A lower bound worked in full for fluoroallene (H₂CCCHF), (4e, 4o)

The model geometry is Cs, with these bond lengths in Å: C1–C2 1.29; C2–C3 1.30; C3–F 1.35; C1–H1, C1–H2 1.08; C3–H3 1.08. Angles: C1–C2–C3 180°, F–C3–C2 123°, H1–C1–C2 122°, H3–C3–C2 125°. Dihedrals: H1–C1–C3–F −91°, H3–C3–C1–H1 89°. H is the Coulomb Hamiltonian of 4 electrons in the 4 natural orbitals of a ¹A′ CASSCF/def2-SVP solution, with 13 inner orbitals (11 a′, 2 a″) kept full.

Orbitals (Cs labels; main atomic weights):
1 (a″): π(C2–C3); C3 2p 49%, C2 2p 48%
2 (a′): π(C1–C2); C1 2p 50%, C2 2p 48%
3 (a′): π*(C1–C2); C1 2p 50%, C2 2p 47%
4 (a″): π*(C2–C3); C2 2p 48%, C3 2p 47%

With E_pq = Σ_σ a†_pσ a_qσ, and leaving out the constant energy of the nuclei and inner orbitals, H = Σ h_pq E_pq + ½ Σ (pq|rs)(E_pq E_rs − δ_qr E_ps). The integrals below, rounded to whole millihartrees (mEh), define this finite model, whose lower bounds say nothing about the continuum. Those not related to them by permutation symmetry are zero.
h₁₁ = −1537, h₂₂ = −1544, h₃₃ = −1262, h₄₄ = −1241, h₁₄ = 160, h₂₃ = −174
(11|11) = 469, (22|22) = 462, (33|33) = 492, (44|44) = 500, (11|22) = 337, (11|33) = 353, (11|44) = 472, (22|33) = 465, (22|44) = 353, (33|44) = 369
(12|12) = 8, (13|13) = 9, (14|14) = 140, (23|23) = 137, (24|24) = 8, (34|34) = 9
(11|14) = 5, (11|23) = 91, (12|13) = 8, (12|24) = −7, (12|34) = −7, (13|24) = −7, (13|34) = −8, (14|22) = −87, (14|23) = −17, (14|33) = −87, (14|44) = 5, (22|23) = 1, (23|33) = 2, (23|44) = 90, (24|34) = 8

Enclose its lowest singlet energy E by a trial state and a certificate short enough to check.

Energy bounds are rounded outwards (lower ones down, upper ones up), and floors on eigenvalues and the certificate's constant are rounded down. Gaps come from the printed energies.

The determinant Φ with occupations |2200⟩ has E₀ = 2h₁₁ + 2h₂₂ + (11|11) + (22|22) + 4(11|22) − 2(12|12) = −3899. These orthogonal functions have its spin:
E₃₂²Φ/2, with coupling to Φ (23|23) = 137, lies −2h₂₂ + 2h₃₃ − (22|22) + (33|33) − 4(11|22) + 4(11|33) + 2(12|12) − 2(13|13) = 656 above it
E₄₁²Φ/2, with coupling to Φ (14|14) = 140, lies −2h₁₁ + 2h₄₄ − (11|11) + (44|44) − 4(11|22) + 4(22|44) + 2(12|12) − 2(24|24) = 687 above it
E₃₁²E₄₂²Φ/4, with coupling to Φ 0
On Φ and these, H − E₀ has the lower triangle [0; 137, 656; 140, 0, 687; 0, 140, 137, 1343]. The coefficients 1, −0.2, −0.2, 0.04 give E ≤ −3899 − 59.3632/1.0816 ≤ −3953.88. Full CI, which is numerically exact, gives E ≤ −3954.867, so the correlation energy E₀ − E is 55.867 mEh.

On 4 electrons, H is a sum over pairs of K = (h + h′)/3 + v, where h and h′ act on the pair's two electrons and v is their repulsion. A singlet has on average 3 singlet and 3 triplet pairs. Each costs at least K's lowest eigenvalue for its spin (the D condition). The normalized pair 11 has 2×(−1537)/3 + 469 = −555.7, and 12 has (−1537 − 1544)/3 + 337 ± 8. Here are K's blocks, as rounded lower triangles, each with a floor on its eigenvalues that was proved by exact elimination.
Singlet 11, 14, 22, 23, 33, 44: [−555.7; 82.5, −314.0; 8.0, −9.9, −567.3; 11.3, −14.0, −80.6, −333.3; 9.0, −11.3, 137.0, −79.2, −349.3; 140.0, 82.5, 8.0, 11.3, 9.0, −327.3] ≥ −640.3
Singlet 12, 13, 24, 34: [−682.0; 41.0, −571.0; −40.7, −24.0, −567.3; −24.0, −41.7, 40.0, −456.3] ≥ −703.2
Triplet 12, 13, 24, 34: [−698.0; 25.0, −589.0; 26.7, 10.0, −583.3; 10.0, 25.7, 24.0, −474.3] ≥ −708.2
Triplet 14: −594.0
Triplet 23: at least −607.4
So E ≥ −3×703.2 − 3×708.2 = −4234.2, a gap of 500% of the correlation energy.

Holes give the Q condition. The full shell has the Fock elements F₁₁ = −1537 + 469 + 2×337 − 8 + 2×353 − 9 + 2×472 − 140 = 1099, F₂₂ = −1544 + 462 + 2×337 − 8 + 2×465 − 137 + 2×353 − 8 = 1075, F₃₃ = −1262 + 492 + 2×353 − 9 + 2×465 − 137 + 2×369 − 9 = 1449, F₄₄ = −1241 + 500 + 2×472 − 140 + 2×353 − 8 + 2×369 − 9 = 1490, F₁₄ = −163 and F₂₃ = 175, and the energy tr(h + F) = −471. Its 4 holes have −F for h and the same repulsion, and form 3 singlet and 3 triplet pairs.
Singlet 11, 14, 22, 23, 33, 44: [−263.7; 83.9, −251.0; 8.0, −9.9, −254.7; 11.3, −14.0, −81.1, −239.3; 9.0, −11.3, 137.0, −79.7, −474.0; 140.0, 83.9, 8.0, 11.3, 9.0, −493.3] ≥ −566.8
Singlet 12, 13, 24, 34: [−379.7; 40.7, −487.3; −39.7, −24.0, −494.0; −24.0, −40.7, 39.7, −601.7] ≥ −622.5
Triplet 12, 13, 24, 34: [−395.7; 24.7, −505.3; 25.7, 10.0, −510.0; 10.0, 24.7, 23.7, −619.7] ≥ −628.7
Triplet 14: −531.0
Triplet 23: at least −513.4
So E ≥ −471 − 3×622.5 − 3×628.7 = −4224.6, a gap of 483%.

Subtracting squares first does better. Let γ_pq = ⟨E_pq⟩ and Γ_pq,rs = Σ_στ ⟨a†_pσ a†_qτ a_sτ a_rσ⟩ = Γ_qp,sr = Γ_rs,pq in a real state, so that ⟨H⟩ = Σ h_pq γ_pq + ½ Σ (pr|qs) Γ_pq,rs. ‖B‖² is ⟨B†B⟩ summed over any spin components, P†_pq = a†_p↑a†_q↓ + a†_q↑a†_p↓ (one term if p = q), and σ_pq = a†_p σ a_q with Pauli's matrices.
s₁ = ‖P†₁₁ + 0.77P†₁₄ + 0.21P†₄₄‖² = 2.2299 − 1.5929γ₁₁ − 0.637γ₄₄ − 1.8634γ₁₄ + 0.5Γ₁₁,₁₁ + 0.5929Γ₁₄,₁₄ + 0.5929Γ₁₄,₄₁ + 0.02205Γ₄₄,₄₄ + 1.54Γ₁₁,₁₄ + 0.21Γ₁₁,₄₄ + 0.3234Γ₁₄,₄₄
s₂ = ‖P†₂₂ − 0.93P†₂₃ + 0.2P†₃₃‖² = 2.7698 − 1.8649γ₂₂ − 0.9049γ₃₃ + 2.232γ₂₃ + 0.5Γ₂₂,₂₂ + 0.8649Γ₂₃,₂₃ + 0.8649Γ₂₃,₃₂ + 0.02Γ₃₃,₃₃ − 1.86Γ₂₂,₂₃ + 0.2Γ₂₂,₃₃ − 0.372Γ₂₃,₃₃
s₃ = ‖E₂₃ − 0.28E₁₄ + 0.22E₃₂ − 0.11E₄₁‖² = 0.0121γ₁₁ + 0.0484γ₂₂ + γ₃₃ + 0.0784γ₄₄ + 0.0905Γ₁₄,₄₁ + 1.0484Γ₂₃,₃₂ + 0.0616Γ₁₁,₄₄ − 0.3432Γ₁₂,₄₃ − 0.6084Γ₁₃,₄₂ + 0.44Γ₂₂,₃₃
s₄ = ‖σ₁₄ − 0.2σ₄₁ − 0.05σ₂₃ + 0.04σ₃₂‖² = 0.12γ₁₁ + 0.0048γ₂₂ + 0.0075γ₃₃ + 3γ₄₄ − 2.08Γ₁₄,₁₄ − 1.04Γ₁₄,₄₁ − 0.0082Γ₂₃,₂₃ − 0.0041Γ₂₃,₃₂ + 1.2Γ₁₁,₄₄ − 0.2Γ₁₂,₃₄ − 0.1Γ₁₂,₄₃ + 0.232Γ₁₃,₂₄ + 0.116Γ₁₃,₄₂ + 0.012Γ₂₂,₃₃
s₅ = ‖σ₂₃ − 0.2σ₃₂ + 0.06σ₁₄ + 0.01σ₄₁‖² = 0.0003γ₁₁ + 0.12γ₂₂ + 3γ₃₃ + 0.0108γ₄₄ − 0.0074Γ₁₄,₁₄ − 0.0037Γ₁₄,₄₁ − 2.08Γ₂₃,₂₃ − 1.04Γ₂₃,₃₂ − 0.0036Γ₁₁,₄₄ + 0.008Γ₁₂,₃₄ + 0.004Γ₁₂,₄₃ − 0.232Γ₁₃,₂₄ − 0.116Γ₁₃,₄₂ + 1.2Γ₂₂,₃₃
s₆ = ‖P†₂₂ + 0.2P†₃₃ + 0.09P†₁₁ + 0.08P†₄₄‖² = 1.0545 − 0.0081γ₁₁ − γ₂₂ − 0.04γ₃₃ − 0.0064γ₄₄ + 0.00405Γ₁₁,₁₁ + 0.5Γ₂₂,₂₂ + 0.02Γ₃₃,₃₃ + 0.0032Γ₄₄,₄₄ + 0.09Γ₁₁,₂₂ + 0.018Γ₁₁,₃₃ + 0.0072Γ₁₁,₄₄ + 0.2Γ₂₂,₃₃ + 0.08Γ₂₂,₄₄ + 0.016Γ₃₃,₄₄
s₇ = ‖E₁₃ − 0.72E₄₃ + 0.7E₁₂‖² = 0.49γ₂₂ + 1.5184γ₃₃ + 1.4γ₂₃ + 0.49Γ₁₂,₂₁ + Γ₁₃,₃₁ + 0.5184Γ₃₄,₄₃ + 1.4Γ₁₂,₃₁ − 1.008Γ₁₃,₂₄ − 1.44Γ₁₃,₃₄
s₈ = ‖P†₂₃ + 0.32P†₁₁‖² = 2.1024 − 0.1024γ₁₁ − γ₂₂ − γ₃₃ + 0.0512Γ₁₁,₁₁ + Γ₂₃,₂₃ + Γ₂₃,₃₂ + 0.64Γ₁₁,₂₃
s₉ = ‖E₂₄ + 0.78E₃₄ − 0.69E₂₁‖² = 0.4761γ₁₁ + 1.6084γ₄₄ − 1.38γ₁₄ + 0.4761Γ₁₂,₂₁ + Γ₂₄,₄₂ + 0.6084Γ₃₄,₄₃ − 1.38Γ₁₂,₂₄ − 1.0764Γ₁₃,₂₄ + 1.56Γ₂₄,₄₃
s₁₀ = ‖E₁₄ + 0.3E₂₃ + 0.18E₄₁‖² = 0.0324γ₁₁ + 0.09γ₃₃ + γ₄₄ + 1.0324Γ₁₄,₄₁ + 0.09Γ₂₃,₃₂ + 0.36Γ₁₁,₄₄ + 0.108Γ₁₂,₄₃ + 0.6Γ₁₃,₄₂

In ⟨H⟩ − 100.6s₁ − 81.4s₂ − 86s₃ − 70s₄ − 32s₅ − 64s₆ − 11s₇ − 30.2s₈ − 10s₉ − 23.6s₁₀, these coefficients change:
constant: −2.2299×100.6 − 2.7698×81.4 − 1.0545×64 − 2.1024×30.2 ≥ −580.78
γ₁₁: −1537 + 1.5929×100.6 − 0.0121×86 − 0.12×70 − 0.0003×32 + 0.0081×64 + 0.1024×30.2 − 0.4761×10 − 0.0324×23.6 ≈ −1388.12
γ₂₂: −1544 + 1.8649×81.4 − 0.0484×86 − 0.0048×70 − 0.12×32 + 64 − 0.49×11 + 30.2 ≈ −1311.73
γ₃₃: −1262 + 0.9049×81.4 − 86 − 0.0075×70 − 3×32 + 0.04×64 − 1.5184×11 + 30.2 − 0.09×23.6 ≈ −1356.93
γ₄₄: −1241 + 0.637×100.6 − 0.0784×86 − 3×70 − 0.0108×32 + 0.0064×64 − 1.6084×10 − 23.6 ≈ −1433.28
γ₁₄: 320 + 1.8634×100.6 + 1.38×10 ≈ 521.26
γ₂₃: −348 − 2.232×81.4 − 1.4×11 ≈ −545.08
Γ₁₁,₁₁: 234.5 − 0.5×100.6 − 0.00405×64 − 0.0512×30.2 ≈ 182.39
Γ₁₂,₂₁: 8 − 0.49×11 − 0.4761×10 ≈ −2.15
Γ₁₃,₃₁: 9 − 11 = −2
Γ₁₄,₁₄: 472 − 0.5929×100.6 + 2.08×70 + 0.0074×32 ≈ 558.19
Γ₁₄,₄₁: 140 − 0.5929×100.6 − 0.0905×86 + 1.04×70 + 0.0037×32 − 1.0324×23.6 ≈ 121.13
Γ₂₂,₂₂: 231 − 0.5×81.4 − 0.5×64 = 158.3
Γ₂₃,₂₃: 465 − 0.8649×81.4 + 0.0082×70 + 2.08×32 − 30.2 ≈ 431.53
Γ₂₃,₃₂: 137 − 0.8649×81.4 − 1.0484×86 + 0.0041×70 + 1.04×32 − 30.2 − 0.09×23.6 ≈ −22.32
Γ₂₄,₄₂: 8 − 10 = −2
Γ₃₃,₃₃: 246 − 0.02×81.4 − 0.02×64 ≈ 243.09
Γ₃₄,₄₃: 9 − 0.5184×11 − 0.6084×10 ≈ −2.79
Γ₄₄,₄₄: 250 − 0.02205×100.6 − 0.0032×64 ≈ 247.58
Γ₁₁,₁₄: 10 − 1.54×100.6 ≈ −144.92
Γ₁₁,₂₂: 8 − 0.09×64 = 2.24
Γ₁₁,₂₃: 16 − 0.64×30.2 ≈ −3.33
Γ₁₁,₃₃: 9 − 0.018×64 ≈ 7.85
Γ₁₁,₄₄: 140 − 0.21×100.6 − 0.0616×86 − 1.2×70 + 0.0036×32 − 0.0072×64 − 0.36×23.6 ≈ 20.73
Γ₁₂,₂₄: −14 + 1.38×10 = −0.2
Γ₁₂,₃₁: 16 − 1.4×11 = 0.6
Γ₁₂,₃₄: −14 + 0.2×70 − 0.008×32 ≈ −0.26
Γ₁₂,₄₃: −34 + 0.3432×86 + 0.1×70 − 0.004×32 − 0.108×23.6 ≈ −0.16
Γ₁₃,₂₄: −14 − 0.232×70 + 0.232×32 + 1.008×11 + 1.0764×10 ≈ −0.96
Γ₁₃,₃₄: −16 + 1.44×11 = −0.16
Γ₁₃,₄₂: −34 + 0.6084×86 − 0.116×70 + 0.116×32 − 0.6×23.6 ≈ −0.25
Γ₁₄,₄₄: 10 − 0.3234×100.6 ≈ −22.53
Γ₂₂,₂₃: 2 + 1.86×81.4 ≈ 153.4
Γ₂₂,₃₃: 137 − 0.2×81.4 − 0.44×86 − 0.012×70 − 1.2×32 − 0.2×64 = 30.84
Γ₂₂,₄₄: 8 − 0.08×64 = 2.88
Γ₂₃,₃₃: 4 + 0.372×81.4 ≈ 34.28
Γ₂₄,₄₃: 16 − 1.56×10 = 0.4
Γ₃₃,₄₄: 9 − 0.016×64 ≈ 7.98
Sharing each, unrounded, among its equal moments gives new integrals, and a new K.
Singlet 11, 14, 22, 23, 33, 44: [−560.62; 20.38, −261.15; 2.24, −9.90, −557.88; −2.35, −14.00, −20.00, −480.34; 7.85, −11.31, 30.84, −104.24, −418.44; 20.73, 106.93, 2.88, 11.31, 7.98, −460.37] ≥ −565.27
Singlet 12, 13, 24, 34: [−565.10; 0.45, −564.02; −0.22, −0.60, −564.00; −0.21, −0.20, −0.65, −563.86] ≥ −565.29
Triplet 12, 13, 24, 34: [−560.80; −0.15, −560.02; 0.02, −0.36, −560.00; −0.05, 0.04, −1.05, −558.28] ≥ −560.85
Triplet 14: at least −503.41
Triplet 23: at least −435.70
So E ≥ −580.78 − 3×565.29 − 3×560.85 = −3959.20, a gap of 7.8%, and with the short trial state −3959.20 ≤ E ≤ −3953.88.

What each square buys, with the weights optimized afresh each time:
square | E ≥ with those up to it | E ≥ with all but it
s₁ | −4104.9 | −4035.1
s₂ | −4021.0 | −4068.7
s₃ | −4010.0 | −3982.6
s₄ | −4001.8 | −3981.6
s₅ | −3992.9 | −3981.5
s₆ | −3982.6 | −3988.6
s₇ | −3973.7 | −3968.9
s₈ | −3966.4 | −3969.4
s₉ | −3959.8 | −3966.4
s₁₀ | −3958.8 | −3959.8

A semidefinite program over all squares of aa, a†a† and a†a (DQG) certifies −3956.177 (a gap of 2.3%, in 0.06 s). Adding T1 and T2′, the sums of two squares of cubic operators whose three-electron terms cancel, gives −3954.876 (a gap of 0.016%, in 0.2 s).